Two strictly correlated dipoles in an exponential dot with a Gaussian core

In the continuous plane, two dipoles have a density ρ that is the sum of a part ∝ exp(−r²), holding 1.2, and a part ∝ exp(−r), holding 0.8. Pairs at distance d repel with w = 1/d³. V is the least mean repulsion of any plan, a joint distribution of the two positions with density ρ.

Bounds on the repulsion are rounded outwards (lower ones down, upper ones up). Gaps come from the printed numbers.

The distance is at most r₁ + r₂, with equality on opposite sides of the centre. Its mean is therefore at most ∫rρ ≈ 1.2·0.8862 + 0.8·2 ≈ 2.663, and as w is falling and convex, V ≥ w(∫rρ) ≥ 0.0529. Convexity also makes it best to match small radii with large ones, since swapping partners brings two distances closer together whenever one pair has both larger radii. With N(r) the mean number within r, the optimal plan has N(r₁) = t and N(r₂) = 2 − t, for t uniform in (0, 1). The two radii meet at r = 1.03.

To bound its energy, cut t into K equal slices. Since w is convex, a pair's mean repulsion in a slice is at least w at its mean distance (Jensen), and at most the chord of w there, drawn across all distances that the positions' ranges allow (w at the least, if they are unbounded). For K = 5, with the chords from unrounded radii:
t | inner radius | outer radius | mean distance | repulsion ≥ | ≤
0 to 0.2 | 0 to 0.374 | 2.70 to ∞ | 0.245 + 3.96 | 0.0134 | 0.0510
0.2 to 0.4 | 0.374 to 0.552 | 1.84 to 2.70 | 0.46592 + 2.2045 | 0.0525 | 0.0643
0.4 to 0.6 | 0.552 to 0.708 | 1.46 to 1.84 | 0.6307 + 1.633 | 0.0862 | 0.0937
0.6 to 0.8 | 0.708 to 0.862 | 1.21 to 1.46 | 0.785 + 1.33 | 0.1056 | 0.1114
0.8 to 1 | 0.862 to 1.03 | 1.03 to 1.21 | 0.9425 + 1.117 | 0.1144 | 0.1196

Averaging over the slices, with the last upper bound standing for V in gap/V:
K | V ≥ | V ≤ | gap/V | time
1 | 0.0529 | 0.9265 | 1153% | <0.01 s
2 | 0.0681 | 0.1888 | 159% | <0.01 s
5 | 0.07442 | 0.08800 | 18% | <0.01 s
20 | 0.07564 | 0.07645 | 1.1% | 0.02 s
100 | 0.075738 | 0.075778 | 0.053% | 0.1 s
500 | 0.07574362 | 0.07574590 | 0.0030% | 0.6 s

The dual certificate is the Kantorovich potential u, with u′(r) = w′(r + f), where f is the partner's radius, and u(∞) = 0. Then u(r₁) + u(r₂) − w(d) is greatest on the plan, where it equals 0.2819, so V = ∫ρu − 0.2819. Uncertified values:
r | N(r) | f | w(r + f) | u(r) | u(f)
0.08 | 0.010 | 6.37 | 0.0037 | 0.2818 | 0.0038
0.18 | 0.050 | 4.48 | 0.0099 | 0.2814 | 0.0103
0.32 | 0.150 | 3.08 | 0.0254 | 0.2796 | 0.0277
0.47 | 0.303 | 2.16 | 0.0550 | 0.2735 | 0.0633
0.59 | 0.448 | 1.729 | 0.0802 | 0.2635 | 0.0985
0.71 | 0.603 | 1.455 | 0.0985 | 0.2490 | 0.1314
0.82 | 0.746 | 1.2734 | 0.1090 | 0.2328 | 0.1581
0.94 | 0.898 | 1.118 | 0.1147 | 0.2133 | 0.1833
1.1 | 1.083 | 0.956 | 0.1151 | 0.1863 | 0.2107
1.3 | 1.277 | 0.802 | 0.1077 | 0.1539 | 0.2356
1.8 | 1.583 | 0.566 | 0.0755 | 0.0915 | 0.2659
3.1 | 1.852 | 0.3176 | 0.0251 | 0.0273 | 0.2797